Three protons and four neutrons in the 0f7/2 shell with a hexadecapole force: bounds on the lowest I = 9/2, T = 1/2 level

Three protons and four neutrons occupy one j = 7/2 orbit, a finite basis of 16 states. In MeV,
H = −n₀ − 0.37 n₁ + 0.33 n₂ + 0.44 n₃ − 0.11 n₄ − 0.45 n₅ + 0.33 n₆ − 0.07 n₇,
where n_J counts the pairs of angular momentum J = 0, …, 7 (isospin 1 for even J, 0 for odd). The pair energies are those of a pure hexadecapole–hexadecapole attraction, rounded. Bound E, the lowest of the 20 levels with total spin I = 9/2 and isospin T = 1/2.

Bounds are rounded outwards (lower ones down, upper ones up), and the certificate's collected terms down. Gaps and percentages come from the printed numbers.

⟨H⟩ depends only on the mean n_J ≥ 0, so minimizing it under any conditions that every state obeys bounds E from below. There are 7·6/2 = 21 pairs, so E ≥ 21·(−1) = −21. Written as a sum over pairs, T² fixes Y = n₀ + n₂ + n₄ + n₆ at T(T + 1)/2 + 3·7·5/8 = 27/2. Likewise I² fixes X = 2 n₁ + 6 n₂ + 12 n₃ + 20 n₄ + 30 n₅ + 42 n₆ + 56 n₇ at I(I + 1) + 7·5·j(j + 1) = 99/4 + 2205/4 = 576. These sum rules give −9.09, at n₀ = 137/14, n₆ = 26/7 and n₇ = 15/2.

The square of the rank-k multipole operator (k = 2, …, 7) can't be negative. Recoupled into pairs, it is G_k = 7 + 2 Σ R_k(J) n_J ≥ 0, with R_k(J) = −8(−1)^J{7/2 7/2 J; 7/2 7/2 k} (a 6j symbol). The isovector one (k ≥ 1) is G′_k = 21 + 2 (Σ_(J even) − 3 Σ_(J odd)) R_k(J) n_J ≥ 0. The SO(5) quasi-spin Casimir gives n₀ = [(7 − v)(15 − v)/4 + t(t + 1) − 3/4]/8 at seniority v and reduced isospin t. State counting allows (v, t) = (3, 3/2), (3, 1/2), (5, 3/2), (5, 1/2) and (7, 1/2), with n₀ = 15/8, 3/2, 1, 5/8 and 0, so n₀ ≤ 15/8.

Of these 14 inequalities the minimum violates seven. Each step imposes the violated one that raises the bound most. Only the closest runners-up are named, and bounds come from the unrounded minima.
1. Imposing n₀ ≤ 15/8 gives E ≥ −4.80, at n₀ = 15/8, n₄ = 93/8, n₅ = 153/52 and n₇ = 237/52. In its place, G₇ (which was −13) would give −5.34, G₅ (which was −13) would give −5.79 and G′₁ (which was −31) would give −7.00.
2. G₅ = 7 − (6006 n₀ + 286 n₁ − 3146 n₂ + 78 n₃ + 2678 n₄ − 2178 n₅ + 742 n₆ − 98 n₇)/3003 is −4.83 there. Imposing G₅ ≥ 0 gives E ≥ −4.34, at n₀ = 15/8, n₄ ≈ 7.697, n₅ ≈ 6.266, n₆ ≈ 3.928 and n₇ ≈ 1.234. In its place, G′₁ (which was −12) would give −4.55.
3. G′₅ = 21 − (6006 n₀ − 858 n₁ − 3146 n₂ − 234 n₃ + 2678 n₄ + 6534 n₅ + 742 n₆ + 294 n₇)/3003 is −4.34 there. Imposing G′₅ ≥ 0 gives E ≥ −3.86, at n₀ = 15/8, n₂ ≈ 0.96945, n₄ ≈ 7.9616, n₅ ≈ 4.6998, n₆ ≈ 2.6939 and n₇ ≈ 2.8002. In its place, G₂ (which was −2.4) would give −4.09.
4. G′₁ = 21 − (126 n₀ − 354 n₁ + 102 n₂ − 234 n₃ + 46 n₄ − 18 n₅ − 42 n₆ + 294 n₇)/63 is −0.062 there. Imposing G′₁ ≥ 0 gives E ≥ −3.86, at n₀ = 15/8, n₁ ≈ 0.00415, n₂ ≈ 0.966, n₄ ≈ 7.96, n₅ ≈ 4.70, n₆ ≈ 2.70 and n₇ ≈ 2.80.
Now all 14 hold. For a certificate, subtract the conditions with rounded multipliers, collect terms, and give all 21 pairs the lowest coefficient:
H ≥ H − 0.33 (15/8 − n₀) − 0.1517 G₅ − 0.1547 G′₅ − 0.01861 G′₁ − 0.504 (Y − 27/2) − 0.009839 (X − 576)
≥ 7.1511 − 0.5240 n₀ − 0.5241 n₁ − 0.5239 n₂ + 0.2446 n₃ − 0.5240 n₄ − 0.5240 n₅ − 0.5240 n₆ − 0.5240 n₇
≥ 7.1511 − 21·0.5241 ≥ −3.86.
Leaving out one group at a time, the linear program falls to −4.32 without the odd-rank G_k, to −4.15 without seniority and to −4.09 without the G′_k, and can spare the even-rank G_k.

Trial states in this sector bound E from above. One of greatest G₂, with n_J ≈ 0.85, 1.05, 4.53, 1.42, 3.02, 1.03, 5.10, 4.01, gives E ≤ 1.49. The best I = 9/2, T = 1/2 vector in 212 determinants (10 ms), with n_J ≈ 1.60, 0.83, 1.83, 0.60, 5.52, 3.28, 4.55, 2.79, gives E ≤ −1.81. The best vector's excess of 2.05 MeV over −3.86 comes from the certificate's terms (multiplier times value in the unrounded state), led by 0.1547·6.54 for G′₅ (49%), 0.7687·0.599 for n₃ (22%), 0.1517·2.04 for G₅ (15%), 0.01861·8.66 for G′₁ (8%) and 0.33·0.273 for (15/8 − n₀) (4%). The other 2% is rounding and smaller terms.

For O of the form a†a†a† (T1) or a†a†a (T2), the three-body terms of O†O + OO† ≥ 0 cancel, which leaves 37 matrix conditions on the n_J, of size ≤ 8. Step 4 violates 19, above all T2 at rank 5/2 and isospin 1/2. That one implies −46 n₀ + 147 n₁ + 58 n₂ + 143 n₃ − 22 n₄ − 8 n₅ + 4 n₆ − 6 n₇ ≥ 0, where step 4 has −248, and this cut alone gives −3.32. With all 37, a minimum (uncertified) has n_J ≈ 1.88, 1.11, 1.39, 0.14, 5.39, 3.76, 4.85, 2.49.
conditions | E ≥ | gap | time
sum rules | −9.09 | 254% | <1 ms
linear program | −3.86 | 71% | 1 ms
+ T1 | −2.87 | 37% | 20 ms
+ T2 | −2.63 | 29% | 40 ms
Gaps to the upper bound are shares of the 2.87 MeV of binding below 1.06, the mean energy of all T = 1/2 states. So −2.63 ≤ E ≤ −1.81 MeV, with the lower bound from the T2 row, whose own certificate isn't printed.

Adding ⟨H⟩ ≤ −1.81 and extremizing each n_J encloses its mean in the true lowest state.
J | linear program | + T1, T2
0 | 0.00 to 1.88 | 0.70 to 1.88
1 | 0.00 to 3.26 | 0.11 to 1.95
2 | 0.00 to 3.61 | 1.10 to 2.64
3 | 0.00 to 1.92 | 0.00 to 1.20
4 | 2.54 to 11.43 | 4.02 to 7.52
5 | 0.61 to 6.89 | 1.95 to 4.80
6 | 1.04 to 7.23 | 3.26 to 5.74
7 | 0.44 to 4.89 | 1.82 to 3.84
An average state of this isospin has n₀ = 27/56, so the lowest one has at least 1.4 times as many J = 0 pairs.